Quenched free energy of a disordered gas of trimers on a chain

Rods cover three consecutive sites of an infinite chain without overlapping. A step adds a site, with weight u if a rod starts there or v if it is empty. Steps are independently of type A with v = 1 or B with v = 6, with probabilities 2/3 and 1/3, and u = 1 throughout. Bound γ = lim ⟨ln Z⟩/N = −βf per step.

Bounds are rounded outwards (lower ones down, upper ones up), and the gaps between them come from the printed numbers.

The state is how many further sites are already covered, 0, 1 or 2. From the old state (row) to the new (column), the transfer matrices are A = [1 0 1; 1 0 0; 0 1 0] and B = [6 0 1; 1 0 0; 0 1 0].

By Jensen, averaging Z itself bounds γ from above: (2/3)A + (1/3)B = [8 0 3; 3 0 0; 0 3 0]/3 has the characteristic polynomial 3λ³ − 8λ² − 3 and top eigenvalue 2.7947, so γ ≤ 1.0278. Multiplying each type's matrix by some c > 0 only adds ⟨ln c⟩ to γ, but can improve this annealed bound (Morita). Annealing shifts the types' frequencies to 0.302 and 0.698, and c = (4, 1) counters that. It gives [14 0 9; 9 0 0; 0 9 0]/3, with eigenvalue 5.5448, and subtracting (2/3) ln 4 leaves γ ≤ 0.7887. Such weights on runs of 2, 3 and 4 steps give 0.78606, 0.78585 and 0.785626. From below, ln Z is convex in the entries' logarithms, so each entry may be replaced by its geometric mean: [1.8171 0 1; 1 0 0; 0 1 0] has eigenvalue 2.0541, and γ ≥ 0.7198.

End the product of matrices with the column e = (3, 2, 1), which doesn't change γ. A step M after the k steps W multiplies Z by a weighted mean of the ratios of WMe's components to We's, whatever came earlier. So the mean logarithms of the least and greatest ratio bound γ.
k = 0: Ae = (4, 3, 2): 4/3 to 2; Be = (19, 3, 2): 3/2 to 19/3. So (2/3) ln(4/3) + (1/3) ln(3/2) ≤ γ ≤ (2/3) ln 2 + (1/3) ln(19/3), or 0.326 ≤ γ ≤ 1.078.
k = 1: AAe = (6, 4, 3): 4/3 to 3/2; ABe = (21, 19, 3): 3/2 to 19/3; BAe = (26, 4, 3): 4/3 to 3/2; BBe = (116, 19, 3): 3/2 to 19/3. So (2/3) ln(4/3) + (1/3) ln(3/2) ≤ γ ≤ (2/3) ln(3/2) + (1/3) ln(19/3), or 0.326 ≤ γ ≤ 0.886.
k = 2: AAAe = (9, 6, 4): 4/3 to 3/2; AABe = (24, 21, 19): 4 to 19/3; ABAe = (29, 26, 4): 4/3 to 29/21; ABBe = (119, 116, 19): 17/3 to 19/3; BAAe = (39, 6, 4): 4/3 to 3/2; BABe = (129, 21, 19): 129/26 to 19/3; BBAe = (159, 26, 4): 4/3 to 159/116; BBBe = (699, 116, 19): 699/116 to 19/3. So 0.710 ≤ γ ≤ 0.867.
k = 3: AAAAe = (13, 9, 6): 13/9 to 3/2; AAABe = (43, 24, 21): 4 to 21/4; AABAe = (33, 29, 26): 26/19 to 29/21; AABBe = (138, 119, 116): 17/3 to 116/19; ABAAe = (43, 39, 6): 43/29 to 3/2; ABABe = (148, 129, 21): 129/26 to 21/4; ABBAe = (163, 159, 26): 26/19 to 159/116; ABBBe = (718, 699, 116): 699/116 to 116/19; BAAAe = (58, 9, 6): 58/39 to 3/2; BAABe = (163, 24, 21): 4 to 21/4; BABAe = (178, 29, 26): 26/19 to 29/21; BABBe = (733, 119, 116): 17/3 to 116/19; BBAAe = (238, 39, 6): 238/159 to 3/2; BBABe = (793, 129, 21): 129/26 to 21/4; BBBAe = (958, 159, 26): 26/19 to 159/116; BBBBe = (4213, 699, 116): 699/116 to 116/19. So 0.759 ≤ γ ≤ 0.821.

Gaps are relative to the plain annealed bound's excess over the last row's midpoint, 0.242.
k | sequences | γ ≥ | γ ≤ | gap | time
3 | 16 | 0.759 | 0.821 | 26% | <0.01 s
4 | 32 | 0.760 | 0.797 | 15% | <0.01 s
5 | 64 | 0.7803 | 0.7900 | 4.0% | <0.01 s
6 | 128 | 0.7838 | 0.7900 | 2.6% | <0.01 s
7 | 256 | 0.7845 | 0.7866 | 0.87% | <0.01 s
8 | 512 | 0.78498 | 0.78594 | 0.40% | <0.01 s
10 | 2,048 | 0.78555 | 0.78570 | 0.062% | 0.01 s
12 | 8,192 | 0.785600 | 0.785626 | 0.011% | 0.05 s
14 | 32,768 | 0.7856111 | 0.7856164 | 0.0022% | 0.2 s
16 | 131,072 | 0.7856137 | 0.7856148 | 0.00045% | 0.8 s
18 | 524,288 | 0.78561394 | 0.78561414 | 8.3×10⁻⁵% | 3 s

The periodic chain ABA = [7 1 6; 6 1 6; 1 0 1] grows at 0.7198 per step, below γ. Long pure stretches, with eigenvalues 1.4656 and 6.0275, give 0.8536, above γ.